Sturm sequences for a spin 7/2 with anisotropy in a tilted field

A spin 7/2 has H = D(Sᶻ)² + bSᶻ − 2hSˣ. Enclose the two lowest levels E₀ and E₁ for
  (a) D = 3, b = 1, h = 3
  (b) D = −1, b = −1, h = 1
  (c) D = −1, b = 4, h = 2
  (d) D = 1, b = −6, h = 2

Bounds are rounded outwards (lower ones down, upper ones up), and square roots are rounded up. Percentages come from the rounded numbers as printed, and are rounded up.

(a) In the states with Sᶻ = k − 7/2, for k = 0 to 7, H is tridiagonal, and the squared element from k to k + 1 is cₖ = h²(k + 1)(7 − k). The diagonal is d = (33.25, 16.25, 5.25, 0.25, 1.25, 8.25, 21.25, 40.25), and c = (63, 108, 135, 144, 135, 108, 63). With √c ≤ (8, 10.4, 11.7, 12, 11.7, 10.4, 8), Gershgorin gives E₀ ≥ −23.45. Gaussian elimination writes H − E as a sum of squares, weighted by the pivots q₀ = d₀ − E and qₖ₊₁ = dₖ₊₁ − E − cₖ/qₖ. By Sylvester's law of inertia, as many are negative as there are levels below E. They are exact fractions, shown rounded:
E | pivots (rounded) | levels below E
−17.7 | 50.95, 32.71, 19.65, 11.08, 5.95, 3.27, 5.94, 47.34 | 0
−17.6 | 50.85, 32.61, 19.54, 10.94, 5.69, 2.12, −12.21, 63.01 | 1
−5.6 | 38.85, 20.23, 5.51, −18.65, 14.57, 4.59, 3.30, 26.76 | 1
−5.5 | 38.75, 20.12, 5.38, −19.33, 14.20, 4.24, 1.30, −2.78 | 2
So −17.7 < E₀ < −17.6 and −5.6 < E₁ < −5.5. E₁ − E₀ is 12.1 to within 0.9%.

(b) The diagonal is d = (−8.75, −3.75, −0.75, 0.25, −0.75, −3.75, −8.75, −15.75), and c = (7, 12, 15, 16, 15, 12, 7). With √c ≤ (2.7, 3.5, 3.9, 4, 3.9, 3.5, 2.7), Gershgorin gives E₀ ≥ −18.45.
E | pivots (rounded) | levels below E
−16.8 | 8.05, 12.18, 15.06, 16.05, 15.05, 12.05, 7.05, 0.06 | 0
−16.7 | 7.95, 12.07, 14.96, 15.95, 14.95, 11.95, 6.95, −0.06 | 1
−10.3 | 1.55, 2.03, 3.65, 6.44, 7.07, 4.43, −1.16, 0.58 | 1
−10.2 | 1.45, 1.62, 2.05, 3.15, 4.36, 3.01, −2.53, −2.79 | 2
So −16.8 < E₀ < −16.7 and −10.3 < E₁ < −10.2. E₁ − E₀ is 6.5 to within 1.6%.

(c) The diagonal is d = (−26.25, −16.25, −8.25, −2.25, 1.75, 3.75, 3.75, 1.75), and c = (28, 48, 60, 64, 60, 48, 28). With √c ≤ (5.3, 7, 7.8, 8, 7.8, 7, 5.3), Gershgorin gives E₀ ≥ −31.55.
E | pivots (rounded) | levels below E
−29.1 | 2.85, 3.03, 4.98, 14.81, 26.53, 30.59, 31.28, 29.95 | 0
−29 | 2.75, 2.57, 2.06, −2.38, 57.64, 31.71, 31.24, 29.85 | 1
−19.4 | −6.85, 7.24, 4.52, 3.87, 4.61, 10.14, 18.42, 19.63 | 1
−19.3 | −6.95, 7.08, 4.27, 3.00, −0.31, 214.33, 22.83, 19.82 | 2
So −29.1 < E₀ < −29 and −19.4 < E₁ < −19.3. E₁ − E₀ is 9.7 to within 1.1%.

(d) The diagonal is d = (33.25, 21.25, 11.25, 3.25, −2.75, −6.75, −8.75, −8.75), and c = (28, 48, 60, 64, 60, 48, 28). With √c ≤ (5.3, 7, 7.8, 8, 7.8, 7, 5.3), Gershgorin gives E₀ ≥ −21.55.
E | pivots (rounded) | levels below E
−18.6 | 51.85, 39.31, 28.63, 19.75, 12.61, 7.09, 3.08, 0.76 | 0
−18.5 | 51.75, 39.21, 28.53, 19.65, 12.49, 6.95, 2.84, −0.11 | 1
−12.1 | 45.35, 32.73, 21.88, 12.61, 4.27, −8.69, 8.87, 0.19 | 1
−12 | 45.25, 32.63, 21.78, 12.50, 4.13, −9.28, 8.42, −0.08 | 2
So −18.6 < E₀ < −18.5 and −12.1 < E₁ < −12. E₁ − E₀ is 6.5 to within 1.6%.